Weighted Anderson clusters for the spin-½ Heisenberg double sawtooth chain

Each cell n ∈ ℤ has spins aₙ, bₙ and cₙ of length ½ (ħ = 1), and

H = Σₙ [aₙ·bₙ + aₙ·cₙ + bₙ·aₙ₊₁ + cₙ·aₙ₊₁ + 2 aₙ·aₙ₊₁].

Bound the ground-state energy per cell, e, by sharing each coupling among its copies in a finite cluster, equally and then optimally.

Gaps come from the printed, rounded bounds.

If the translates of K add up to H, then e is at least K's lowest level. All bounds are verified and rounded outwards. On the consecutive sites a₁, b₁, c₁, a₂ (written a₁…a₂), equal shares give

K = a₁·b₁ + a₁·c₁ + b₁·a₂ + c₁·a₂ + 2 a₁·a₂.

For total spin 0, with a₁ + b₁ of length 0 or 1, the matrix is [[−3/2, 0], [0, −3/2]]. The sectors of K begin at −1.5 for total spin 0 (2 multiplets), −1.5 for 1 (3) and 1.5 for 2 (1). So e ≥ −1.5.

On a₁…a₃, equal shares give

K = (1/2) (a₁·b₁ + a₂·b₂ + a₁·c₁ + a₂·c₂ + b₁·a₂ + b₂·a₃ + c₁·a₂ + c₂·a₃) + a₁·a₂ + a₂·a₃.

The sectors of K begin at −(3 + √7)/4 ≈ −1.4114 for total spin ½ (14 multiplets), −1.360 for 3/2 (14), −0.911 for 5/2 (6) and 1.5 for 7/2 (1). So e ≥ −1.412.

The lowest multiplet has ⟨a₁·b₁⟩ = −0.43 and ⟨a₂·b₂⟩ = −0.22; ⟨a₁·c₁⟩ = −0.43 and ⟨a₂·c₂⟩ = −0.22; ⟨b₁·a₂⟩ = −0.22 and ⟨b₂·a₃⟩ = −0.43; ⟨c₁·a₂⟩ = −0.22 and ⟨c₂·a₃⟩ = −0.43. To first order, moving part of a positive coupling to a copy with a higher mean raises the level. Optimizing and rounding gives

K = 0.35 a₁·b₁ + 0.65 a₂·b₂ + 0.35 a₁·c₁ + 0.65 a₂·c₂ + 0.65 b₁·a₂ + 0.35 b₂·a₃ + 0.65 c₁·a₂ + 0.35 c₂·a₃ + a₁·a₂ + a₂·a₃.

The sectors of K begin at −1.288 for total spin ½, −1.3094 for 3/2, −1.211 for 5/2 and 1.5 for 7/2. So e ≥ −1.310. This cluster's −1.308 in the table below uses the shares before rounding.

Matrix-product states of bond dimension χ give e ≤ −1.094 (χ = 2), −1.200 (χ = 4), −1.239 (χ = 8) and −1.241 (χ = 16 to 48). For 13 of the 28 clusters tried, picked by their results, the table has the lower bound with equal shares, that level's total spin, and the bound with optimized shares. A gap is the distance to −1.241 as a fraction of |e| ≈ 1.241.

cluster | spins | states | equal shares | total spin | gap | optimized | gap | time
a₁…a₂ | 4 | 16 | −1.5 | degenerate | 21% | −1.5 | 21% | 0.01 s
a₁…b₂ | 5 | 32 | −1.689 | ½ | 36% | −1.5 | 21% | 0.01 s
a₁…c₂ | 6 | 64 | −1.727 | 2 | 39% | −1.5 | 21% | 0.01 s
a₁…a₃ | 7 | 128 | −1.412 | ½ | 14% | −1.308 | 5.4% | 0.02 s
a₁…b₃ | 8 | 256 | −1.459 | 1 | 18% | −1.307 | 5.3% | 0.07 s
a₁…c₃ | 9 | 512 | −1.484 | 3/2 | 20% | −1.305 | 5.2% | 0.1 s
a₁…a₄ | 10 | 1024 | −1.360 | 0 | 9.6% | −1.269 | 2.3% | 0.2 s
b₁…b₄ | 10 | 1024 | −1.533 | 2 | 24% | −1.305 | 5.2% | 0.3 s
c₁…c₄ | 10 | 1024 | −1.533 | 2 | 24% | −1.305 | 5.2% | 0.4 s
a₁…b₄ | 11 | 2048 | −1.386 | 3/2 | 12% | −1.269 | 2.3% | 0.7 s
a₁…c₄ | 12 | 4096 | −1.407 | 0 | 13% | −1.269 | 2.3% | 2 s
a₁…a₅ | 13 | 8192 | −1.329 | 3/2 | 7.1% | −1.259 | 1.5% | 4 s
c₁…a₆ | 14 | 16384 | −1.349 | 2 | 8.7% | −1.259 | 1.5% | 9 s

So −1.259 ≤ e ≤ −1.241. The lower bound comes from the row a₁…a₅, by a separate certificate that is not printed. Optimized, a₁…a₃ already beats the −1.329 of 13 spins with equal shares. The cluster c₁…c₄, which cuts a₁·c₁, b₁·a₂, a₁·a₂ on the left and b₄·a₅, c₄·a₅, a₄·a₅ on the right, leaves an optimized gap of 0.064, which is 2.3 times the 0.028 of a₁…a₄, which cuts b₀·a₁, c₀·a₁, a₀·a₁ on the left and a₄·b₄, a₄·c₄, a₄·a₅ on the right. On a₁…a₄ optimizing gains 0.091. With the rest kept equal, reweighting aₙ·bₙ, aₙ·cₙ, bₙ·aₙ₊₁ and cₙ·aₙ₊₁ alone recovers 70% of the unrounded gain; aₙ·aₙ₊₁ alone, 3% (separate gains need not add up).

On c₁…a₆, the rounded shares below, listed from left to right, prove e ≥ −1.261. This cluster's −1.259 in the table above uses the shares before rounding. At the optimum, some state of the lowest level gives all copies of a term one mean. The means are uncertified.

term | copies' means at equal shares | new shares | common mean at the optimum | trial state
aₙ·bₙ | −0.20, −0.24, −0.21, 0.09 | 0.1, 0.34, 0.35, 0.21 | −0.253 | −0.274
aₙ·cₙ | −0.33, −0.41, −0.42, −0.43 | 0.1, 0.33, 0.36, 0.21 | −0.254 | −0.274
bₙ·aₙ₊₁ | −0.23, −0.25, −0.29, −0.64 | 0.21, 0.36, 0.33, 0.1 | −0.254 | −0.274
cₙ·aₙ₊₁ | −0.48, −0.10, −0.07, −0.08, −0.03 | 0, 0.21, 0.35, 0.34, 0.1 | −0.253 | −0.274
aₙ·aₙ₊₁ | −0.17, −0.12, −0.13, −0.20 | 0.3, 0.7, 0.7, 0.3 | −0.122 | −0.073

Periodic rings have the uncertified energies per cell −1.2348 for 3 cells (above [−1.259, −1.241]), −1.2548 for 4 (inside) and −1.2395 for 5 (above).

With coupling J on aₙ·aₙ₊₁, the cluster a₁…a₃ has these rounded best shares. The upper bounds use χ ≤ 16.

J | equal-share bound | shares of aₙ·bₙ | aₙ·cₙ | bₙ·aₙ₊₁ | cₙ·aₙ₊₁ | aₙ·aₙ₊₁ | e ≥ | e ≤
0.5 | −1.591 | 0.1, 0.9 | 0.1, 0.9 | 0.9, 0.1 | 0.9, 0.1 | 0.25, 0.25 | −1.393 | −1.367
1 | −1.5 | 0.2, 0.8 | 0.2, 0.8 | 0.8, 0.2 | 0.8, 0.2 | 0.5, 0.5 | −1.319 | −1.293
3 | −1.828 | 0.35, 0.65 | 0.35, 0.65 | 0.65, 0.35 | 0.65, 0.35 | 1.5, 1.5 | −1.694 | −1.495
4 | −2.311 | 0.35, 0.65 | 0.35, 0.65 | 0.65, 0.35 | 0.65, 0.35 | 2, 2 | −2.144 | −1.886